Entropy of a three-state model with anisotropic exclusions on the square lattice

Each site of the infinite square lattice is in one of the states a, b, c. Neighbours along x may not form the pair cc, and neighbours along y may not form the pairs ac or cc, in either order. All allowed configurations have weight 1. Bound κ = lim Z^(1/N), where Z sums these weights on a rectangle of N sites with free boundaries. The entropy per site is ln κ.

Bounds are rounded outwards (lower ones down, upper ones up), and the gaps between them come from the printed numbers.

Let λₙ and μₙ be the growth factors of Z per row on an open strip and on a cylinder, with rows of n sites along x. Building Z column by column instead uses a matrix S that is symmetric, because the weights are mirror symmetric. Rayleigh's principle for S, with half of a strip as trial vector, gives κ^(n−m) ≥ λₙ/λₘ for odd m < n, and tr Sⁿ gives κⁿ ≤ μₙ for even n (Calkin–Wilf).

Each growth factor is the top eigenvalue of a transfer matrix T. Rows equivalent under spatial symmetry form one class. Entry (i, j) sums the weights of all rows of class j that can follow one of class i. Rows that are forbidden, or that nothing can follow, are left out.

Strip of 1, on a, b, c: T = [1 1 0; 1 1 1; 0 1 0] has the characteristic factor x³ − 2x² − x + 1, so λ₁ ≈ 2.2470.
Strip of 2, on aa, ab, ac, bb, bc: T = [1 2 0 1 0; 1 2 1 1 1; 0 1 0 1 0; 1 2 2 1 2; 0 1 0 1 1] has the characteristic factor x⁴ − 5x³ − 2x² + 11x − 4, so λ₂ ≈ 4.9913. Closing it changes nothing, so μ₂ = λ₂.
Strip of 3, on aaa, aab, aac, aba, abb, abc, aca, acb, bab, bac, bbb, bbc, bcb, cac, cbc: T = [1 2 0 1 2 0 0 0 1 0 1 0 0 0 0; 1 2 1 1 2 1 0 0 1 1 1 1 0 0 0; 0 1 0 0 1 0 0 0 1 0 1 0 0 0 0; 1 2 0 1 2 0 1 2 1 0 1 0 1 0 0; 1 2 1 1 2 1 1 2 1 1 1 1 1 0 0; 0 1 0 0 1 0 0 1 1 0 1 0 1 0 0; 0 0 0 1 2 0 0 0 0 0 1 0 0 0 0; 0 0 0 1 2 1 0 0 0 0 1 1 0 0 0; 1 2 2 1 2 2 0 0 1 2 1 2 0 1 1; 0 1 0 0 1 0 0 0 1 1 1 1 0 0 0; 1 2 2 1 2 2 1 2 1 2 1 2 1 1 1; 0 1 0 0 1 0 0 1 1 1 1 1 1 0 0; 0 0 0 1 2 2 0 0 0 0 1 2 0 0 1; 0 0 0 0 0 0 0 0 1 0 1 0 0 0 0; 0 0 0 0 0 0 0 0 1 0 1 0 1 0 0] maps (13, 16, 7, 16, 19, 9, 7, 9, 20, 9, 23, 11, 11, 4, 5) to (142, 178, 78, 178, 214, 98, 77, 97, 223, 98, 259, 118, 122, 43, 54), so 118/11 ≤ λ₃ ≤ 214/19. Numerically, λ₃ ≈ 11.099.
Cylinder of 3, on aaa, aab, aac, abb, abc, bbb, bbc: T = [1 3 0 3 0 1 0; 1 3 1 3 2 1 1; 0 1 0 2 0 1 0; 1 3 2 3 4 1 2; 0 1 0 2 1 1 1; 1 3 3 3 6 1 3; 0 1 0 2 2 1 2] maps (22, 27, 12, 33, 15, 38, 18) to (240, 300, 131, 360, 164, 420, 197), so 240/22 ≤ μ₃ ≤ 300/27. Numerically, μ₃ ≈ 10.981.
Cylinder of 4, on aaaa, aaab, aaac, aabb, aabc, abab, abac, abbb, abbc, abcb, acac, acbc, bbbb, bbbc, bcbc: T = [1 4 0 4 0 2 0 4 0 0 0 0 1 0 0; 1 4 1 4 2 2 1 4 2 1 0 0 1 1 0; 0 1 0 2 0 1 0 3 0 0 0 0 1 0 0; 1 4 2 4 4 2 2 4 4 2 0 0 1 2 0; 0 1 0 2 1 1 0 3 1 1 0 0 1 1 0; 1 4 2 4 4 2 2 4 4 2 1 2 1 2 1; 0 1 0 2 0 1 1 3 2 0 0 0 1 1 0; 1 4 3 4 6 2 3 4 6 3 1 2 1 3 1; 0 1 0 2 1 1 1 3 3 1 0 0 1 2 0; 0 1 0 2 2 1 0 3 2 2 0 1 1 2 1; 0 0 0 0 0 1 0 2 0 0 0 0 1 0 0; 0 0 0 0 0 1 0 2 0 1 0 0 1 1 0; 1 4 4 4 8 2 4 4 8 4 2 4 1 4 2; 0 1 0 2 2 1 1 3 4 2 0 1 1 3 1; 0 0 0 0 0 1 0 2 0 2 0 0 1 2 1] maps (24, 29, 13, 35, 16, 37, 16, 43, 19, 20, 7, 9, 50, 23, 11) to (576, 718, 315, 860, 393, 896, 392, 1038, 470, 491, 173, 216, 1216, 568, 270), so 576/24 ≤ μ₄ ≤ 718/29. Numerically, μ₄ ≈ 24.442.

Each eigenvalue lies between a Rayleigh quotient and the largest ratio (Tv)ᵢ/vᵢ of a positive vector (Collatz–Wielandt), and what follows uses those enclosures unrounded, or the exact values. The table takes the best m, and gives the least gap so far in ln κ over the entropy, Δ ≈ 0.799 per site.
n | m | κ ≥ | κ ≤ | gap/Δ | time
2 | 1 | 2.2213 | 2.2342 | 0.72% | <0.01 s
3 | 1 | 2.2224 | – | 0.66% | <0.01 s
4 | 3 | 2.223405 | 2.223482 | 0.0043% | <0.01 s
5 | 3 | 2.223413 | – | 0.0039% | <0.01 s
6 | 5 | 2.22342117 | 2.22342184 | 3.8×10⁻⁵% | <0.01 s
7 | 5 | 2.22342124 | – | 3.4×10⁻⁵% | <0.01 s
8 | 7 | 2.2234213014 | 2.2234213086 | 4.1×10⁻⁷% | 0.07 s

Parity matters here: λ₃/λ₂ = 2.22360 exceeds κ and μ₃^(1/3) = 2.22268 is below κ. The trial vector may also weight the states a, b, c along each side of the strip: (9, 9, 8) lifts √(λ₃/λ₁) from 2.222477 to 2.223395, and (9, 9, 8) lifts √(λ₅/λ₃) from 2.22341389 to 2.22342111. Strips and cylinders with rows along y give 2.22333 ≤ κ ≤ 2.22347 up to n = 8.

Altogether 0.7990471363 ≤ ln κ ≤ 0.7990471396. With activities exp(∓0.0002) for state a, μ₈ gives κ ≤ 2.2232559654 and κ ≤ 2.2235866913. By convexity, with κ ≥ 2.2234213014, its share ρ of the sites obeys 0.371819 ≤ ρ ≤ 0.371913.